The mixture A₄B₃C₂ in a two-dimensional trap, with Gaussian forces

Four bosons A of mass 3, three bosons B of mass 6 and two bosons C of mass 2 move in ℝ², each with p²/2m + ½mx² (ħ = ω = 1). A pair at distance r has V = 0.2 exp(−r²) for AA, V = 0.8 exp(−r²) for AB, V = −0.6 exp(−r²) for AC, V = 0.2 exp(−r²) for BB, V = −0.4 exp(−r²) for BC and V = 0.4 exp(−r²) for CC. E is the ground-state energy.

Bounds, including those on the pairs' levels, are rounded outwards (lower ones down, upper ones up). The gap and percentages come from the printed numbers.

The total mass is 12 + 18 + 4 = 34. Post's identity makes H − 1 a sum of pair terms ½wp² + ½kr² + V, with k = mm′/34 and w = (m + m′)²/(34mm′). Bazley's projection certifies their levels.
pair | number | k | w | √(wk) | first order | level ≥
AA | 6 | 9/34 | 2/17 | 0.1765 | 0.1765 + 0.1200 | 0.2886
AB | 12 | 9/17 | 9/68 | 0.2647 | 0.2647 + 0.5333 | 0.7132
AC | 8 | 3/17 | 25/204 | 0.1471 | 0.1471 − 0.3273 | −0.2414
BB | 3 | 18/17 | 2/17 | 0.3529 | 0.3529 + 0.1500 | 0.5007
BC | 6 | 6/17 | 8/51 | 0.2353 | 0.2353 − 0.2400 | −0.0230
CC | 1 | 2/17 | 2/17 | 0.1176 | 0.1176 + 0.2000 | 0.2642
So E ≥ 1 + 6 × 0.2886 + 12 × 0.7132 − 8 × 0.2414 + 3 × 0.5007 − 6 × 0.0230 + 0.2642 = 10.9871.

The internal kinetic energy of A₄, B₃ and C₂ can be reshared, since any normalized mix of pᵢ − P/N, pⱼ − P′/N′ and two species' relative momentum is conjugate to r, with P and P′ their total momenta. A share s from N bosons of total mass M gives like pairs w = 4s/M, and n unlike pairs √w = Σ√(s(N − 1)²/Mn) + √((M + M′)²/34MM′n). A gives 0.25 (was 6/17) to AA, 0.192 (was 9/17) to AB and 0.558 (was 2/17) to AC; B gives 0.126 (was 6/17) to AB, 0.564 (was 9/17) to BB and 0.31 (was 2/17) to BC; C gives 0.523 (was 6/17) to AC, 0.447 (was 9/17) to BC and 0.03 (was 2/17) to CC (1.3 s to optimize).
pair | w, rounded down | √(wk) | first order | level ≥
AA | 0.25 × 1/3 ≥ 0.083333 | 0.1485 | 0.1485 + 0.1281 | 0.2679
AB | [√(0.192 × 1/16) + √(0.126 × 1/54) + √(25/2448)]² ≥ 0.067032 | 0.1884 | 0.1884 + 0.5900 | 0.6725
AC | [√(0.558 × 3/32) + √(0.523 × 1/32) + √(1/51)]² ≥ 0.24660 | 0.2086 | 0.2086 − 0.2750 | −0.1194
BB | 0.564 × 2/9 ≥ 0.12533 | 0.3643 | 0.3643 + 0.1488 | 0.5108
BC | [√(0.31 × 1/27) + √(0.447 × 1/24) + √(121/3672)]² ≥ 0.18075 | 0.2526 | 0.2526 − 0.2332 | 0.0015
CC | 0.03 × 1 ≥ 0.030000 | 0.05941 | 0.0594 + 0.2658 | 0.2240
Now E ≥ 1 + 6 × 0.2679 + 12 × 0.6725 − 8 × 0.1194 + 3 × 0.5108 + 6 × 0.0015 + 0.2240 = 11.4876.

From above take exp(−½Σar²), with a = 0.24 for AA, 0.21 for AB, 0.34 for AC, 1 for BB, 0.46 for BC and 0.038 for CC. A pair has ⟨r²⟩ = R and ⟨exp(−r²)⟩ = (1 + R)^(−1), where R is its resistance in a network of conductances a. Modes within A have stiffness 4 × 0.24 + 3 × 0.21 + 2 × 0.34 = 2.27, within B have stiffness 4 × 0.21 + 3 × 1 + 2 × 0.46 = 4.76 and within C have stiffness 4 × 0.34 + 3 × 0.46 + 2 × 0.038 = 2.816. Energies are rounded up.
pair | R | (1/2)a(1/m + 1/m′) | (1/2)kR | ⟨V⟩ | all such pairs
AA | 2/2.27 ≈ 0.8811 | 0.0800 | 0.1167 | 0.1064 | 1.8186
AB | (3/4)/2.27 + (2/3)/4.76 + 1/3.890 ≈ 0.7275 | 0.0525 | 0.1926 | 0.4631 | 8.4984
AC | (3/4)/2.27 + (1/2)/2.816 + 1/4.0373 ≈ 0.7556 | 0.1417 | 0.0667 | −0.3417 | −1.0664
BB | 2/4.76 ≈ 0.4202 | 0.1667 | 0.2225 | 0.1409 | 1.5903
BC | (2/3)/4.76 + (1/2)/2.816 + 1/4.068 ≈ 0.5634 | 0.1534 | 0.0995 | −0.2558 | −0.0174
CC | 2/2.816 ≈ 0.7102 | 0.0190 | 0.0418 | 0.2339 | 0.2947
With the centre of mass, E ≤ 12.1182.

So 11.4876 ≤ E ≤ 12.1182. The gap 0.6306 is 5.7% of the trial state's Σ|⟨V⟩| = 11.1, and resharing closed 44% of Post's. Gaussians of the unrounded widths overshoot the reshared levels by totals of 0.0150 for AA, 0.3512 for AB, 0.0606 for AC, 0.0052 for BB, 0.0156 for BC and 0.0728 for CC, leaving 0.1102 for the trial state's extra kinetic energy and rounding. Repulsion wins, as E is above the free 9.

Changing only AB gives:
V for AB | A's share to AB | Post | reshared | upper
−0.8 exp(−r²) | 0.709 | −1.365 | −0.928 | −0.788
0.4 exp(−r²) | 0.273 | 8.582 | 8.978 | 9.198
1.6 exp(−r²) | 0.338 | 14.000 | 14.363 | 17.068